How much frustration a ferromagnet on a four-coordinated trigonal net survives, J = (−1, J₂, −1)

Spins 1/2 sit on an infinite four-coordinated trigonal net. Its 3D cell has twelve sites (A1 to A12), and A10(−1,0,0) is A10 shifted by (−1,0,0) cells. Each cell's 24 bonds form three symmetry classes:
class 1, J₁ = −1: A1–A7, A2–A8, A3–A11, A4–A9, A5–A10(−1,0,0), A6–A12 (making dimers)
class 2, J₂ > 0: A1–A3, A2–A5(1,0,−1), A4–A6(0,−1,0), A7–A11(0,1,0), A8–A10, A9–A12(1,−1,0) (making dimers)
class 3, J₃ = −1: A1–A2, A1–A6(0,0,−1), A2–A4(0,0,−1), A3–A4, A3–A5, A5–A6, A7–A8(−1,0,0), A7–A12, A8–A9(0,1,−1), A9–A11(0,0,1), A10–A11, A10–A12(1,−1,0) (making hexagons)
H = Σ J Sᵢ·Sⱼ counts each bond once, with ħ = 1. Bound J₂*, the largest J₂ at which the fully polarized state is a ground state.

Bounds are rounded outwards (lower ones down, upper ones up). Gaps and percentages come from the printed bounds.

Let p₁, p₂, p₃ average the singlet projector Π = 1/4 − S·S by class. A cell's energy exceeds the polarized state's by 6p₁ − 6J₂p₂ + 12p₃. Three spins obey aΠ₁₂ + bΠ₂₃ ≥ Π₁₃/(1/a + 1/b) for a, b > 0, like conductances in series. The path A1–A7–A12–A6–A5–A3 spans a class-2 bond. Sharing each ferromagnetic coupling among that path's symmetry copies gives 1/2 to each of its two class-1 bonds and 2/3 to each of its three class-3 bonds. So J₂* ≥ 1/(2 × 2 + 3 × 3/2) = 2/17.

To test magnons of long wavelength, tilt the spins by small angles proportional to u = 0, −1, 7, 8, 8, 7, 3, −4, 11, 3, 4, 4 on A1, A2, A3, A4, A5, A6, A7, A8, A9, A10, A11, A12, growing by −8, −8 and 8 per cell along the axes. A bond's Π is then proportional to (Δu)², and by class Σ(Δu)² is 6 × 3² = 54, 6 × 7² = 294 and 12 × 1² = 12. So J₂* ≤ (54 + 12)/294 = 11/49 < 0.225.

This optimized state lies below the polarized one for J₂ over its entry, by interval arithmetic.
state | J₂* ≤
one magnon, with Bloch phases (2°, 2°, −2°) per cell | 0.223
A search for compact bound states of two, three or four magnons found none that beats one magnon.

Spread the coefficients of 6p₁ − 6J₂p₂ + 12p₃ over a cluster to make an operator W, perhaps with added terms whose weights cancel over equivalent places. If W ≥ 0, then summing its symmetry copies shows that no state lies below the polarized one, so J₂* ≥ J₂. Here are four of 33 clusters tried with tuned weights, each the best trade-off of bound and simplicity in its size range:
I, a hexagon: A1, A3, A5, A6, A12, A7
II, a hexagon with four of its twelve neighbours: A1, A2, A8, A10, A11, A3, A4(0,0,−1), A9(0,0,−1), A4, A9(0,1,−1)
III, a hexagon with six of its twelve neighbours: A1, A2, A8, A10, A11, A3, A4(0,0,−1), A9(0,0,−1), A4, A9(0,1,−1), A6(0,0,−1), A12(1,−1,0)
IV, a hexagon with eight of its twelve neighbours: A1, A2, A8, A10, A11, A3, A4(0,0,−1), A9(0,0,−1), A4, A9(0,1,−1), A7, A5(1,0,0), A6(0,0,−1), A12(1,−1,0)
The table has the best J₂ at which a search by Newton's method certified each, to 0.001, with the number of free weights in brackets.
cluster | sites | equal weights | tuned weights | added pair terms | added four-site terms | gap relative to 0.223 | seconds
I | 6 | 0.117 | 0.117 (3) | 0.117 (4) | none free | 48% | 0.1
II | 10 | 0.083 | 0.117 (3) | 0.181 (6) | 0.181 (9) | 19% | 2
III | 12 | 0.068 | 0.117 (4) | 0.181 (11) | not run | 19% | 4
IV | 14 | 0.057 | 0.117 (5) | 0.195 (18) | not run | 13% | 15

At J₂ = 0.11, number the sites of I from 1 to 6 and share out these weights evenly:
Π, class 1, total 6: 2.9 over 1–6; 3.1 over 4–5
Π, class 2, total −0.66: −0.66 over 1–2
Π, class 3, total 12: 3.9 over 2–3; 4 over 3–4; 4.1 over 5–6
Interval Cholesky factorization proves W ≥ 0.032 outside the polarized multiplet, where it vanishes, so J₂* ≥ 0.11. The table's 0.117 comes from a separate certificate at that J₂, with equal weights.

The best lower bound is the table's entry for IV with added pair terms, whose certificate isn't printed. So 0.195 ≤ J₂* ≤ 0.223. Cluster IV closes 73% of the distance from 2/17 to 0.223. No state tried beats the single magnon's 0.223, but the bounds leave room for one.